Weighted Anderson clusters for the spin-(1, ½, ½) Heisenberg distorted diamond chain

Each cell n ∈ ℤ has spins aₙ, bₙ and cₙ of lengths 1, ½ and ½ (ħ = 1), and

H = Σₙ [aₙ·bₙ + cₙ·aₙ₊₁ + 1.5 bₙ·cₙ + 2 (aₙ·cₙ + bₙ·aₙ₊₁)].

Bound the ground-state energy per cell, e, by sharing each coupling among its copies in a finite cluster, equally and then optimally.

Gaps come from the printed, rounded bounds.

If the translates of K add up to H, then e is at least K's lowest level. All bounds are verified and rounded outwards. On the consecutive sites a₁, b₁, c₁, a₂ (written a₁…a₂), equal shares give

K = a₁·b₁ + c₁·a₂ + (3/2) b₁·c₁ + 2 (a₁·c₁ + b₁·a₂).

For total spin 1, with a₁ + b₁ and a₁ + b₁ + c₁ of lengths (½, 0), (½, 1), (3/2, 1) or (3/2, 2), the matrix is [[−21/8, 5√2/6, 4/3, 0], [5√2/6, −5/8, −√2/2, √10/3], [4/3, −√2/2, −19/8, √5/12], [0, √10/3, √5/12, −3/8]]. The sectors of K begin at −(15 + 2√41)/8 ≈ −3.476 for total spin 0 (2 multiplets), −4.392 for 1 (4), −1.283 for 2 (3) and 3.375 for 3 (1). The lowest is a root of 512λ³ + 2496λ² + 600λ − 2139. So e ≥ −4.392.

On a₁…a₃, equal shares give

K = (1/2) (a₁·b₁ + a₂·b₂ + c₁·a₂ + c₂·a₃) + (3/4) (b₁·c₁ + b₂·c₂) + a₁·c₁ + a₂·c₂ + b₁·a₂ + b₂·a₃.

The lowest sectors of K begin at −4.084 for total spin 0 (13 multiplets), −4.2693 for 1 (30), −3.187 for 2 (29) and −1.449 for 3 (17). So e ≥ −4.270.

The lowest multiplet has ⟨a₁·b₁⟩ = −0.45 and ⟨a₂·b₂⟩ = −0.34; ⟨c₁·a₂⟩ = −0.34 and ⟨c₂·a₃⟩ = −0.45; ⟨a₁·c₁⟩ = −0.97 and ⟨a₂·c₂⟩ = −0.90; ⟨b₁·a₂⟩ = −0.90 and ⟨b₂·a₃⟩ = −0.97. To first order, moving part of a positive coupling to a copy with a higher mean raises the level. Optimizing and rounding gives

K = 0.5 a₁·b₁ + 0.5 a₂·b₂ + 0.5 c₁·a₂ + 0.5 c₂·a₃ + 0.75 b₁·c₁ + 0.75 b₂·c₂ + 0.25 a₁·c₁ + 1.75 a₂·c₂ + 1.75 b₁·a₂ + 0.25 b₂·a₃.

The lowest sectors of K begin at −4.094 for total spin 0, −4.217 for 1, −3.852 for 2 and −3.384 for 3. So e ≥ −4.217.

Matrix-product states of bond dimension χ give e ≤ −3.354 (χ = 2), −4.119 (χ = 4), −4.169 (χ = 8) and −4.171 (χ = 16 to 48). For 11 of the 21 clusters tried, picked by their results, the table has the lower bound with equal shares, that level's total spin, and the bound with optimized shares. A gap is the distance to −4.171 as a fraction of |e| ≈ 4.171.

cluster | spins | states | equal shares | total spin | gap | optimized | gap | time
a₁…a₂ | 4 | 36 | −4.392 | 1 | 5.3% | −4.392 | 5.3% | 0.01 s
b₁…c₂ | 5 | 48 | −4.327 | 1 | 3.7% | −4.327 | 3.7% | 0.01 s
a₁…c₂ | 6 | 144 | −4.328 | 0 | 3.8% | −4.327 | 3.7% | 0.02 s
a₁…a₃ | 7 | 432 | −4.270 | 1 | 2.4% | −4.217 | 1.1% | 0.04 s
b₁…c₃ | 8 | 576 | −4.244 | 1 | 1.8% | −4.214 | 1.0% | 0.07 s
a₁…c₃ | 9 | 1728 | −4.242 | 0 | 1.7% | −4.206 | 0.84% | 0.2 s
b₁…b₄ | 10 | 3456 | −4.445 | ½ | 6.6% | −4.205 | 0.82% | 0.4 s
c₁…c₄ | 10 | 3456 | −4.445 | ½ | 6.6% | −4.205 | 0.82% | 0.4 s
a₁…a₄ | 10 | 5184 | −4.228 | 1 | 1.4% | −4.185 | 0.34% | 0.3 s
b₁…c₄ | 11 | 6912 | −4.217 | 1 | 1.1% | −4.186 | 0.36% | 0.4 s
c₁…a₅ | 11 | 10368 | −4.379 | ½ | 5.0% | −4.185 | 0.34% | 2 s

So −4.185 ≤ e ≤ −4.171. The lower bound comes from the row a₁…a₄, whose shares are listed below. Optimized, b₁…c₃ already beats the −4.217 of eleven spins with equal shares. The cluster c₁…c₄, which cuts b₁·c₁, a₁·c₁, b₁·a₂ on the left and c₄·a₅, b₄·a₅ on the right, leaves an optimized gap of 0.034, which is 2.4 times the 0.014 of a₁…a₄, which cuts c₀·a₁, b₀·a₁ on the left and a₄·b₄, a₄·c₄ on the right. On a₁…c₃ optimizing gains 0.036. With the rest kept equal, reweighting aₙ·bₙ and cₙ·aₙ₊₁ alone recovers 12% of the unrounded gain; bₙ·cₙ alone, 7%; aₙ·cₙ and bₙ·aₙ₊₁ alone, 54% (separate gains need not add up).

On a₁…a₄, the rounded shares below, listed from left to right, prove e ≥ −4.185. At the optimum, some state of the lowest level gives all copies of a term one mean. The means are uncertified.

term | copies' means at equal shares | new shares | common mean at the optimum | trial state
aₙ·bₙ | −0.44, −0.33, −0.32 | 0.24, 0.47, 0.29 | −0.326 | −0.297
cₙ·aₙ₊₁ | −0.32, −0.33, −0.44 | 0.29, 0.47, 0.24 | −0.326 | −0.297
bₙ·cₙ | 0.16, 0.15, 0.16 | 0.49, 0.52, 0.49 | 0.151 | 0.141
aₙ·cₙ | −0.97, −0.93, −0.90 | 0.07, 1.08, 0.85 | −0.940 | −0.947
bₙ·aₙ₊₁ | −0.90, −0.93, −0.97 | 0.85, 1.08, 0.07 | −0.940 | −0.947

Periodic rings have the uncertified energies per cell −4.3265 for 2 cells (below [−4.185, −4.171]), −4.2054 for 3 (below) and −4.1810 for 4 (inside).

With coupling J on aₙ·cₙ and bₙ·aₙ₊₁, the cluster a₁…a₃ has these rounded best shares. The upper bounds use χ ≤ 16.

J | equal-share bound | shares of aₙ·bₙ | cₙ·aₙ₊₁ | bₙ·cₙ | aₙ·cₙ | bₙ·aₙ₊₁ | e ≥ | e ≤
0.5 | −2.053 | 0.1, 0.9 | 0.9, 0.1 | 0.75, 0.75 | 0.2, 0.3 | 0.3, 0.2 | −2.0359 | −2.0297
1 | −2.541 | 1/3, 2/3 | 2/3, 1/3 | 0.75, 0.75 | 1/3, 2/3 | 2/3, 1/3 | −2.499 | −2.427
3 | −6.178 | 0.5, 0.5 | 0.5, 0.5 | 0.75, 0.75 | 0.25, 2.75 | 2.75, 0.25 | −6.133 | −6.106
4 | −8.132 | 0.5, 0.5 | 0.5, 0.5 | 0.75, 0.75 | 0.25, 3.75 | 3.75, 0.25 | −8.095 | −8.076